Free energy of a spin-1 Heisenberg cluster of six sites

Quantum spins a, b, c, d, e, f of size 1 have H = ΣJ S·S′ = −(a·b + b·d + b·e) + a·c + b·c + c·d + c·e + c·f. With ħ and Boltzmann's constant 1, bound F = −T ln Z at T = 2.

Bounds are rounded outwards (lower ones down, upper ones up), and the gaps between them come from the printed numbers.

There are 3⁶ = 729 states. With X = S(S + 1) = 2, the means mₙ of Hⁿ over them are m₁ = 0, m₂ = ΣJ²XX′/3 = (3×2² + 5×2²)/3 = 32/3 and, with three triangles, abc, bcd and bce, m₃ = (2/3)ΣΠ(JX) − ΣJ³XX′/6 = (2/3)(−3×8) − 8/6 = −52/3. Exact integer traces give the next ones as 3008/9, −11420/9, 16384, −2450308/27.

Adding angular momenta, −b·(a + d + e) ≥ −3 and c·(a + b + d + e + f) ≥ −6, so H ≥ −9. Likewise −b·(a + d + e) ≤ 4 and c·(a + b + d + e + f) ≤ 5, so H ≤ 9.

Z/729 is the mean over the spectrum of φ(x) = exp(−(1/2)x), whose derivatives alternate in sign. A Gauss, Radau or Lobatto rule replaces the spectrum by a few weighted nodes with the same first K moments. It fixes none, one or both of those two ends as nodes, and the others are the roots of an orthogonal polynomial. By Hermite's remainder it overestimates Z if it has a node at −9, and otherwise underestimates it.
K = 2: Radau gives (32/275) φ(−9) + (243/275) φ(32/27) ≈ 10.475 + 0.489, so F ≥ −17.973.
   Radau gives (243/275) φ(−32/27) + (32/275) φ(9) ≈ 1.598 + 0.001, so F ≤ −14.122.
K = 3: Lobatto gives 0.07742 φ(−9) + 0.8690 φ(52/211) + 0.05362 φ(9) ≈ 6.969 + 0.768 + 0.001, so F ≥ −17.276.
   Gauss, from the roots of 24x² + 39x − 256, gives 0.3793 φ(−4.178) + 0.6207 φ(2.553) ≈ 3.064 + 0.173, so F ≤ −15.532.
K = 4: Radau, from the roots of 4011x² − 5163x − 28940, gives 0.04043 φ(−9) + 0.52571 φ(−2.1185) + 0.4339 φ(3.406) ≈ 3.639 + 1.516 + 0.079, so F ≥ −16.494.
   Radau, from the roots of 6117x² + 21621x − 51404, gives 0.263265 φ(−5.16240) + 0.7151 φ(1.628) + 0.02168 φ(9) ≈ 3.479 + 0.317 + 0.0002, so F ≤ −15.851.
K = 5: Lobatto, from the roots of 187113x² + 94596x − 1432720, gives 0.03152 φ(−9) + 0.40173 φ(−3.0314) + 0.5559 φ(2.526) + 0.01080 φ(9) ≈ 2.837 + 1.829 + 0.157 + 0.0001, so F ≥ −16.331.
   Gauss, from the roots of 10383x³ + 29208x² − 277871x − 131580, gives 0.1319085 φ(−6.584942) + 0.59818 φ(−0.45527) + 0.2699 φ(4.227) ≈ 3.54956 + 0.75109 + 0.03261, so F ≤ −16.115.
K = 6: Radau, from the roots of x³ − 1.5280x² − 21.174x + 18.648, gives 0.02328 φ(−9) + 0.2417 φ(−4.340) + 0.5837 φ(0.8574) + 0.1513 φ(5.011) ≈ 2.096 + 2.117 + 0.380 + 0.012, so F ≥ −16.238.
   Radau, from the roots of x³ + 5.382x² − 17.68x − 34.26, gives 0.09273 φ(−7.180) + 0.4926 φ(−1.463) + 0.4087 φ(3.261) + 0.005985 φ(9) ≈ 3.360 + 1.024 + 0.080 + 7×10⁻⁵, so F ≤ −16.175.

Twenty traces took 0.2 s. Gaps are relative to −T ln 729 − F, which is 3.03 at the last row's midpoint, and K = 11 is skipped.
K | F ≥ | F ≤ | gap
6 | −16.238 | −16.175 | 2.1%
7 | −16.223 | −16.207 | 0.53%
8 | −16.2152 | −16.2116 | 0.12%
9 | −16.21419 | −16.21349 | 0.023%
10 | −16.21388 | −16.21373 | 0.0050%
12 | −16.2138381 | −16.2138349 | 0.00011%
13 | −16.21383740 | −16.21383702 | 1.3×10⁻⁵%
For the lower bound at K = 6, the bond-by-bond floor −13 gives −16.345.

The susceptibility has χT = tr M²e^(−H/T)/Z, with M = ΣSᶻ. The same rules bound that trace, on the spectrum weighted by M², and it is divided by the opposite bound on Z. The mean of M² over all states is ΣX/3 = 4, that of M²H is (2/9)ΣJXX′ = 16/9, and higher powers of H give 1280/27, −464/9, 1600, −451856/81. With K = 12:
T | F ≥ | F ≤ | χT ≥ | χT ≤
8 | −53.444 | −53.443 | 3.827 | 3.828
4 | −27.854 | −27.853 | 3.801 | 3.802
2 | −16.214 | −16.213 | 4.213 | 4.214
1 | −11.745 | −11.743 | 5.341 | 5.351
1/2 | −10.18 | −10.14 | 6.05 | 6.62